Six quantum particles joined as a network of 7 bonds: bounds from springs

Six distinguishable particles of mass 1, except that numbers 2 and 3 have mass 2, move in the three-dimensional continuum at zero total momentum. They are bonded along 15, 23, 24, 25, 34, 35, 56, and H = Σpᵢ²/2mᵢ + Σ_bonds v(r), with ħ = 1. Bound the ground-state energy E for v = −1/r and v = r⁴.

Bounds are rounded outwards (lower ones down, upper ones up), and the constants in their formulas in the safe direction. Percentages come from the printed numbers.

If the kinetic energy is at least Σap², with each p conjugate to its bond, then E is at least the sum of the lowest levels e(a) of ap² + v. The naive split divides each particle's 1/2m equally among its bonds. Any springs kr²/2 on the bonds give a split that wastes nothing: if their ground state has ⟨r²⟩ = (3/2)D on a bond, then a = kD²/2 and p = Σₗ⟨rₗ·r⟩pₗ/⟨r²⟩ (optimized Hall–Post). In the tables D, a and e are rounded down in turn, and sums count each bond of a row. For k = 1 the normal modes' z = ω² solve (z − 1)(z − 2)(z³ − 8z² + 17z − 8) = 0, and are 0.657, 1, 2, 2.53, 4.81, so Σω = ΣD ≈ 7.009.
bonds | naive a | D | a
15, 56 | 1/2 + 1/8 = 5/8 | 1.29975 | 0.84467
23 | 1/12 + 1/12 = 1/6 | 0.70710 | 0.24999
24, 34 | 1/12 + 1/4 = 1/3 | 0.96227 | 0.46298
25, 35 | 1/12 + 1/8 = 5/24 | 0.88901 | 0.39516

For v = −1/r, scaling gives e(a) = −0.25/a. The best springs obey k ∝ 1/D^(3/2), solved by iteration (0.04 s) and rounded.
bond | naive e | e at k = 1 | tuned k | D | a | e
15 (×2) | −0.4000 | −0.2960 | 0.089 | 4.1024 | 0.7489 | −0.3339
23 | −1.5000 | −1.0001 | 1 | 0.8178 | 0.3343 | −0.7479
24 (×2) | −0.7500 | −0.5400 | 0.47 | 1.3507 | 0.4287 | −0.5832
25 (×2) | −1.2000 | −0.6327 | 0.52 | 1.2606 | 0.4131 | −0.6052
Summing over bonds gives E ≥ −6.2000 (naive), −3.9375 (k = 1) and −3.7925 (tuned k). Parabolas α + 0.296 kr²/2 that touch v lie above it, so envelope theory gives Σα + (3/2)Σω ≤ −5.0545 + 6.1932 × √0.296, and E ≤ −1.6850. A Gaussian with variances sD has ⟨H⟩ ≤ 1.5483/s − 4.4644/√s, so E ≤ −3.2181 at s = 0.481. Write it as exp(−ρ²/4s). Any function of this hyperradius ρ sees at most −0.41288∇² − 16.408/ρ in 15 dimensions, the operator that reproduces those terms, so E ≤ −3.3268. A sum of 50 Gaussians reaches −3.5850 (10 s).
Thus −3.7925 ≤ E ≤ −3.5850. Relative to the best upper bound, the three splits fall short by 73%, 9.8% and 5.8%, and the envelope misses by 53%. Tuning the springs closes 41% of the gap left at k = 1.

For v = r⁴, scaling gives e(a) ≥ 3.79967 a^(2/3). The best springs obey k ∝ D, solved by iteration (0.05 s) and rounded.
bond | naive e | e at k = 1 | tuned k | D | a | e
15 (×2) | 2.777 | 3.3952 | 1 | 1.30897 | 0.85670 | 3.4274
23 | 1.150 | 1.5078 | 0.64 | 0.83478 | 0.22299 | 1.3972
24 (×2) | 1.826 | 2.2739 | 0.82 | 1.07624 | 0.47489 | 2.3128
25 (×2) | 1.335 | 2.0461 | 0.77 | 1.00903 | 0.39198 | 2.0351
Summing over bonds gives E ≥ 13.026 (naive), 16.9382 (k = 1) and 16.9478 (tuned k). Parabolas α + 3.95 kr²/2 that touch v lie below it, so envelope theory gives Σα + (3/2)Σω ≥ −4.818 + 9.706 × √3.95, and E ≥ 14.472. A Gaussian with variances sD has ⟨H⟩ ≤ 2.4267/s + 127.15 s², so E ≤ 17.162 at s = 0.212. Functions of its hyperradius see at most −0.64712∇² + 0.49863 ρ⁴ in 15 dimensions, so E ≤ 17.096. A sum of 50 Gaussians reaches 16.995 (3.3 s).
Thus 16.9478 ≤ E ≤ 16.995. Relative to the best upper bound, the three splits fall short by 23%, 0.33% and 0.28%, and the envelope misses by 15%. Tuning the springs closes 17% of the gap left at k = 1.